Excited levels of a Martin-type power law for bottomonium, bounded by tangent power laws

In the continuum in three dimensions, H = −0.2∇² + V(r), in GeV and GeV⁻¹, for two quarks of mass 5, with V(r) = 7r^(1/10) − 8. A level (n,ℓ) has n radial nodes and angular momentum ℓ. Bound (0,5), (1,4), (2,2), (3,1), (2,3), (1,5), (0,8), (6,0) and (0,20), with errors relative to each level's kinetic energy.

Bounds are rounded outwards (lower ones down, upper ones up). Errors and gaps come from the printed numbers.

Here V′ = 0.7/r^(9/10) is positive, and V″ = −0.63/r^(19/10). If V is a convex function of h(r), each tangent c + a h lies below V and bounds every level from below, by min–max. Concavity gives upper bounds. Any contact radius t is valid. The tables round the best t, and give the tangent's a and c, the level in the potential a h, and the bound that results. Errors are measured from the middle of the node count's intervals, in the last table.

For h = −1/r, rV″ + 2V′ = 0.77/r^(9/10) is positive, so V is convex in h. Then a = 0.7t^(11/10) and c = 7.7t^(1/10) − 8. The Coulomb levels give E ≥ c − 1.25a²/N², with N = n + ℓ + 1. This is best where t³V′ = 0.7t^(21/10) equals 0.4N².
level | N | t | a | c | level of a h | lower | error
(0,5) | 6 | 4.2 | 3.3937 | 0.8882 | −0.3999 | 0.488 | 7.5%
(1,4) | 6 | 4.2 | 3.3937 | 0.8882 | −0.3999 | 0.488 | 22%
(2,2) | 5 | 3.5 | 2.777 | 0.7277 | −0.3856 | 0.342 | 44%
(3,1) | 5 | 3.5 | 2.777 | 0.7277 | −0.3856 | 0.342 | 61%
(2,3) | 6 | 4.2 | 3.3937 | 0.8882 | −0.3999 | 0.488 | 37%
(1,5) | 7 | 4.9 | 4.0208 | 1.0263 | −0.4124 | 0.613 | 19%
(0,8) | 9 | 6.2 | 5.209 | 1.2412 | −0.4187 | 0.822 | 5.1%
(6,0) | 7 | 4.9 | 4.0208 | 1.0263 | −0.4124 | 0.613 | 80%
(0,20) | 21 | 13.9 | 12.65943 | 2.01826 | −0.45426 | 1.5640 | 2.1%

For h = r², rV″ − V′ = −1.33/r^(9/10) is negative, so V is concave in h. Then a = 0.35/t^(19/10) and c = 6.65t^(1/10) − 8. The oscillator gives E ≤ c + M√(0.2a), with M = 4n + 2ℓ + 3. This is best where t³V′ = 0.7t^(21/10) equals 0.1M².
level | M | t | a | c | level of a h | upper | error
(0,5) | 13 | 4.6 | 0.01927 | −0.2536 | 0.8070 | 0.554 | 8.8%
(1,4) | 15 | 5.2 | 0.015264 | −0.1581 | 0.8288 | 0.671 | 23%
(2,2) | 15 | 5.2 | 0.015264 | −0.1581 | 0.8288 | 0.671 | 37%
(3,1) | 17 | 5.9 | 0.012007 | −0.0584 | 0.8331 | 0.775 | 45%
(2,3) | 17 | 5.9 | 0.012007 | −0.0584 | 0.8331 | 0.775 | 33%
(1,5) | 17 | 5.9 | 0.012007 | −0.0584 | 0.8331 | 0.775 | 20%
(0,8) | 19 | 6.5 | 0.009989 | 0.0189 | 0.8492 | 0.869 | 6.1%
(6,0) | 27 | 9.1 | 0.005271 | 0.2933 | 0.8766 | 1.170 | 50%
(0,20) | 43 | 14.2 | 0.002263 | 0.6706 | 0.9148 | 1.586 | 2.7%

For h = ln r, rV″ + V′ = 0.07/r^(9/10) is positive, so V is convex in h. Then a = 0.7t^(1/10) and c = −8 + 7t^(1/10) − 0.7t^(1/10) ln(t). By scaling, E ≥ c + a[ε − ½ ln(5a)], where ε is a node-count bound for −∇² + ln r.
level | ε | t | a | c | level of a h | lower | error
(0,5) | 2.6726 | 4.4 | 0.811789 | −1.08486 | 1.60096 | 0.5161 | 0.57%
(1,4) | 2.7415 | 4.7 | 0.817161 | −1.09299 | 1.66516 | 0.5721 | 1.6%
(2,2) | 2.6624 | 4.3 | 0.80993 | −1.0821 | 1.5900 | 0.507 | 3.2%
(3,1) | 2.7455 | 4.7 | 0.81716 | −1.0930 | 1.6684 | 0.575 | 3.9%
(2,3) | 2.8104 | 5 | 0.82223 | −1.1010 | 1.7296 | 0.628 | 2.7%
(1,5) | 2.8809 | 5.3 | 0.827038 | −1.10887 | 1.79561 | 0.6867 | 1.4%
(0,8) | 3.0667 | 6.3 | 0.841457 | −1.13417 | 1.97599 | 0.8418 | 0.39%
(6,0) | 3.1791 | 7.1 | 0.85158 | −1.15340 | 2.09038 | 0.936 | 4.8%
(0,20) | 3.9009 | 14 | 0.9114038 | −1.291209 | 2.864146 | 1.57293 | 0.17%

For h = √r, rV″ + V′/2 = −0.28/r^(9/10) is negative, so V is concave in h. Then a = 1.4/t^(2/5) and c = 5.6t^(1/10) − 8. By scaling, E ≤ c + 0.2ε(5a)^(4/5), where ε is a node-count bound for −∇² + √r.
level | ε | t | a | c | level of a h | upper | error
(0,5) | 3.4425 | 4.4 | 0.774011 | −1.50569 | 2.03272 | 0.5271 | 2.1%
(1,4) | 3.5728 | 4.8 | 0.74754 | −1.4489 | 2.0517 | 0.603 | 5.9%
(2,2) | 3.5025 | 4.6 | 0.76037 | −1.4768 | 2.0389 | 0.563 | 11%
(3,1) | 3.6474 | 5.1 | 0.72963 | −1.4091 | 2.0543 | 0.646 | 13%
(2,3) | 3.7028 | 5.3 | 0.71848 | −1.3837 | 2.0600 | 0.677 | 9.2%
(1,5) | 3.7705 | 5.5 | 0.70792 | −1.3591 | 2.0730 | 0.714 | 5.2%
(0,8) | 4.0232 | 6.4 | 0.666279 | −1.25773 | 2.10718 | 0.8495 | 1.4%
(6,0) | 4.3647 | 7.8 | 0.61559 | −1.1230 | 2.1458 | 1.023 | 16%
(0,20) | 5.6054 | 14.1 | 0.485781 | −0.70358 | 2.28016 | 1.5766 | 0.63%

A validated node count gives the true levels. They are shown with the gap between the best bounds above and the uncertified kinetic energy and mean radius:
level | E between | envelope gap | ⟨T⟩ | ⟨r⟩
(0,5) | 0.51842 and 0.51843 | 2.7% | 0.406 | 4.48
(1,4) | 0.57876 and 0.57877 | 7.6% | 0.409 | 5.00
(2,2) | 0.5198 and 0.5199 | 14% | 0.406 | 4.86
(3,1) | 0.5911 and 0.5912 | 17% | 0.409 | 5.38
(2,3) | 0.6390 and 0.6391 | 12% | 0.411 | 5.52
(1,5) | 0.69257 and 0.69258 | 6.6% | 0.414 | 5.66
(0,8) | 0.84343 and 0.84344 | 1.8% | 0.421 | 6.46
(6,0) | 0.9566 and 0.9567 | 20% | 0.427 | 8.26
(0,20) | 1.573727 and 1.573728 | 0.80% | 0.456 | 14.2

Of the eight steps between these levels in order of energy, the envelopes prove (2,2) < (1,4), (2,3) < (1,5), (1,5) < (0,8), (0,8) < (6,0) and (6,0) < (0,20). Convexity in −1/r itself (Baumgartner–Grosse–Martin) puts (1,4) above (0,5), (2,3) above (1,4) and (3,1) above (2,2), in fact by 0.060, 0.060 and 0.071. Concavity in r² puts (2,2) below (1,4), (3,1) below (2,3) and (2,3) below (1,5), in fact by 0.059, 0.048 and 0.054.